Barta's bound for the Heisenberg model on a 2×8 grid

For 16 spins 1/2, H = Σ Sᵢ·Sⱼ over 22 bonds: the path 1–2–…–8, the path 9–10–…–16, 1–9, 2–10, 3–11, 4–12, 5–13, 6–14, 7–15, 8–16. Bound the lowest energy E with total Sᶻ = 0, and the step from E to the lowest energy with Sᶻ = 1.

Bounds are rounded outwards (lower ones down, upper ones up) unless marked “about”. Errors and the step's range come from the printed bounds.

Rotating the sublattice {1,3,5,7,10,12,14,16} by π about z (Marshall) makes every exchange element −1/2, so E ≥ min Hψ/ψ for any ψ > 0 on the 12,870 configurations with 8 spins down. By Lieb–Mattis the ground state has spin (8 − 8)/2 = 0, so E is its energy. If a counts antiparallel bonds, ψ = 1 has Hψ/ψ = 5.5 − a. As a is at most 22 and averages 22×2×8×8/(16×15) = 176/15, −16.5 ≤ E ≤ −6.233.

Take ψ = tᵃ with t = 1.32. Exchanging an antiparallel bond's spins adds −½t^(the change in a) to the diagonal energy. The worst configuration at each a:
a | configurations | down spins of the worst | Hψ/ψ
22 | 2 | {2,4,6,8,9,11,13,15} | −5.5 − ½(2t⁻² + 4t⁻³ + 16t⁻⁴) ≥ −9.579
20 | 14 | {1,4,6,8,10,11,13,15} | −4.5 − ½(2 + 2t⁻¹ + 4t⁻² + 2t⁻³ + 10t⁻⁴) ≥ −9.488
19 | 8 | {2,4,6,7,9,11,13,15} | −4 − ½(t³ + t + 4t⁻² + 2t⁻³ + 11t⁻⁴) ≥ −9.205
18 | 86 | {2,3,4,6,8,9,13,15} | −3.5 − ½(t⁴ + 2 + 2t⁻¹ + 4t⁻² + 2t⁻³ + 7t⁻⁴) ≥ −9.512
17 | 128 | {1,3,5,6,7,10,12,15} | −3 − ½(t³ + t² + t + 2 + 3t⁻² + 2t⁻³ + 7t⁻⁴) ≥ −9.130
16 | 450 | {1,4,5,8,10,11,14,15} | −2.5 − ½(10 + 4t⁻¹ + 2t⁻²) ≥ −9.590
15 | 632 | {2,4,6,7,9,11,12,15} | −2 − ½(t⁴ + t³ + t + 4 + 4t⁻² + 2t⁻³ + 2t⁻⁴) ≥ −9.240
14 | 1340 | {2,3,4,5,8,9,14,15} | −1.5 − ½(2t⁴ + 6 + 4t⁻¹ + 2t⁻²) ≥ −9.626
13 | 1904 | {1,6,7,10,11,12,13,15} | −1 − ½(2t⁴ + t³ + t + 3 + 2t⁻¹ + 4t⁻²) ≥ −9.252
12 | 2288 | {1,8,10…15} | −0.5 − ½(4t⁴ + 2 + 4t⁻¹ + 2t⁻²) ≥ −9.661
11 | 2400 | {2…7,9,15} | −½(3t⁴ + t³ + t² + t + 2 + 2t⁻¹ + t⁻²) ≥ −9.280
10 | 1672 | {2…9} | 0.5 − ½(5t⁴ + t² + 1 + 2t⁻¹ + t⁻²) ≥ −9.506
9 | 1032 | {1,3…9} | 1 − ½(4t⁴ + t³ + 2t² + t + 1) ≥ −9.125
8 | 556 | {1…8} | 1.5 − ½(6t⁴ + 2t²) ≥ −9.351
7 | 208 | {1,2,5…10} | 2 − ½(4t⁴ + 3t²) ≥ −6.686
6 | 114 | {1,2,5,6,9,10,13,14} | 2.5 − ½(6t⁴) ≥ −6.608
5 | 24 | {1,2,3,7…11} | 3 − ½(2t⁴ + 3t²) ≥ −2.650
4 | 10 | {3,4,5,6,11,12,13,14} | 3.5 − ½(4t⁴) ≥ −2.572
2 | 2 | {1,2,3,4,9,10,11,12} | 4.5 − ½(2t⁴) ≥ 1.464
So E ≥ −9.661. Raising t worsens the row a = 12, and lowering it a = 16. Numerically, those values of a hold 3.4% and 19% of the true state's weight.

For comparison, H is the sum of the stars of 2 and 3 bonds around {1,3,5,7,10,12,14,16}, with the minima −(2 + 2)/4 and −(3 + 2)/4, so E ≥ −2×1 − 6×1.25 = −9.5.

The eigenvector certifies −8.91548 ≤ E ≤ −8.91547. Barta's and Rayleigh's bounds, each optimized, with parameters counted after symmetry and errors relative to that upper end:
  tᵃ (1 parameter): −9.612 (7.8%) and −8.377 (6.0%)
  a factor per bond (8 parameters): −9.452 (6.0%) and −8.451 (5.2%)
  + pairs at distance 2 (15 parameters, 0.1 s): −9.350 (4.9%) and −8.735 (2.0%)
  + all pairs (32 parameters, 0.6 s): −9.161 (2.8%) and −8.9059 (0.11%)
Rayleigh's best t is about 1.474, and at its unrounded value Barta's bound is about −14.8.

With 7 spins down, such functions give [−8.644, −8.25]. So by them alone the singlet–triplet gap lies between −8.644 + 8.9059 = 0.2619 and −8.25 + 9.161 = 0.911. That sector's eigenvector certifies [−8.28446, −8.28445], and the two eigenvectors narrow the difference to [0.63101, 0.63103].